Limits on short-range order in an alloy on the kagome bilayer

The infinite kagome bilayer consists of the integer points (x, y, z) with z = 0 or 1, and x and y not both even, with metric R² = x² + xy + y² + z². A fraction θ of the sites hold solute atoms (n = 1), and the rest host atoms (n = 0). Each symmetry class of pairs has a mean P = ⟨nᵢnⱼ⟩ and a Warren–Cowley parameter α = (P − θ²)/(θ − θ²).

class | R² | example | pairs per site
1 | 1 | (1,0,0) to (0,1,0), Δz = 0 | 2
1′ | 1 | (1,0,0) to (1,0,1), Δz = ±1 | 1/2
2 | 2 | (0,1,0) to (1,0,1) | 2

Bound α₂ from both sides, over all arrangements with (θ, α₁, α₁′) = (2/5, 0.7, −0.5), (1/6, 0.15, −0.15) or (1/6, 0.1, 0.5).

An inequality that holds in every state of a small cluster can be averaged over all the cluster's symmetry images. That makes it a linear constraint on the moments (θ, P₁, P₁′, P₂) in any configuration, periodic or not. Below, a, b, c, … are the values on a cluster's sites, in order, and brackets give the classes of their pairs. Coexisting domains of periodic structures attain any weighted mean of their moments.

For (2/5, 0.7, −0.5), P = (4 + 6α)/25.
On the equilateral triangle a (1,0,0), b (0,1,0), c (1,1,0) [all pairs in class 1], the integer N = a+b+c has ⟨N⟩ = 3θ and ⟨N²⟩ = 3θ + 6P₁, so (N−1)(N−2) ≥ 0 gives L₁ = 1 − 3θ + 3P₁ ≥ 0.
P₁ = (3θ + L₁ − 1)/3 ≥ 1/15, so α₁ ≥ −7/18. Let I be solute atoms only at (1,1,0), (1,0,1), with periods (2,0,0), (0,2,0) (6-site cell), with moments (1/3, 0, 0, 1/6). Let II be host atoms only where y ≡ 0 mod 2 (6-site cell), with moments (2/3, 1/3, 2/3, 1/3). The mixture (4/5) I + (1/5) II attains it.
On (1,0,0), (0,1,0) [in class 1], L₂ = ⟨b(1−a)⟩ = θ − P₁ ≥ 0.
P₁ = θ − L₂ ≤ 2/5, so α₁ ≤ 1. Let III be the pure host, with moments (0, 0, 0, 0). Let IV be the pure solute, with moments (1, 1, 1, 1). The mixture (3/5) III + (2/5) IV attains it.

Now fix α₁ = 0.7, so that P₁ = 41/125.
Trivially P₁′ ≥ 0, so α₁′ ≥ −2/3. Let V be solute atoms only where z ≡ 0 mod 2 (6-site cell), with moments (1/2, 1/2, 0, 0). The mixture (16/125) III + (27/125) I + (82/125) V attains it.
On (1,0,0), (1,0,1) [in class 1′], L₃ = ⟨b(1−a)⟩ = θ − P₁′ ≥ 0.
P₁′ = θ − L₃ ≤ 2/5, so α₁′ ≤ 1. Let VI be solute atoms only at (1,−3,0), (1,−1,0), (0,1,0), (1,3,0), (1,5,0), (1,−3,1), (1,−1,1), (0,1,1), (1,3,1), (1,5,1), with periods (2,0,0), (−4,10,0) (30-site cell), with moments (1/3, 0, 1/3, 0). The mixture (57/125) III + (27/125) VI + (41/125) IV attains it.

Now fix α₁′ = −0.5, so that P₁ = 41/125 and P₁′ = 1/25.
Trivially P₂ ≥ 0, so α₂ ≥ −2/3. Let VII be solute atoms only where 2x + z ≡ 1 mod 4 (6-site cell), with moments (1/6, 0, 0, 0). The mixture (4/125) III + (24/125) VII + (3/25) VI + (82/125) V attains it.
On the right triangle a (1,0,0), b (0,1,0), c (1,0,1) [ab in class 1; ac in 1′; bc in 2], (a−b+c)(a−b+c−1) ≥ 0 gives L₄ = θ − P₁ + P₁′ − P₂ ≥ 0.
P₂ = θ − P₁ + P₁′ − L₄ ≤ 14/125, so α₂ ≤ −1/5. Let VIII be solute atoms only where x + z ≡ 0 mod 2 (6-site cell), with moments (1/2, 1/6, 0, 1/3). The mixture (6/25) III + (27/125) VIII + (63/125) V + (1/25) IV attains it. These bounds on α₂ span 28% of a lone pair's range, −2/3 to 1. They rule out α₂ = 0.

For (1/6, 0.15, −0.15), P = (1 + 5α)/36, so P₁ = 7/144 and P₁′ = 1/144.
Trivially P₂ ≥ 0, so α₂ ≥ −1/5. The mixture (31/144) III + (2/3) VII + (1/48) VI + (7/72) V attains it.
On (1,0,0), (0,1,0), (1,1,1) [ab in 1; ac, bc in 2], (a+b−c)(a+b−c−1) ≥ 0 gives L₅ = θ + P₁ − 2P₂ ≥ 0.
P₂ = (θ + P₁ − L₅)/2 ≤ 31/288, so α₂ ≤ 23/40. The mixture (23/36) III + (5/48) I + (1/4) VIII + (1/144) IV attains it. These bounds on α₂ span 65% of a lone pair's range, −1/5 to 1.

For (1/6, 0.1, 0.5), P = (1 + 5α)/36, so P₁ = 1/24 and P₁′ = 7/72.
Trivially P₂ ≥ 0, so α₂ ≥ −1/5. The mixture (11/24) III + (1/6) VII + (7/24) VI + (1/12) V attains it.
On a (1,0,0), b (0,1,0), c (1,1,0), d (1,0,1), e (0,1,1) [ab, ac, bc, de in 1; ad, be in 1′; ae, bd, cd, ce in 2], N = a+b+c−d−e has ⟨N⟩ = θ and ⟨N²⟩ = 5θ + 8P₁ − 4P₁′ − 8P₂, so N(N−1) ≥ 0 gives L₆ = θ + 2P₁ − P₁′ − 2P₂ ≥ 0.
P₂ = (θ + 2P₁ − P₁′ − L₆)/2 ≤ 11/144, so α₂ ≤ 7/20. The mixture (7/12) III + (5/24) I + (1/6) VI + (1/24) IV attains it. These bounds on α₂ span 46% of a lone pair's range, −1/5 to 1.

The searches whose results were kept took under 0.01 s, with candidate clusters and inequalities already listed.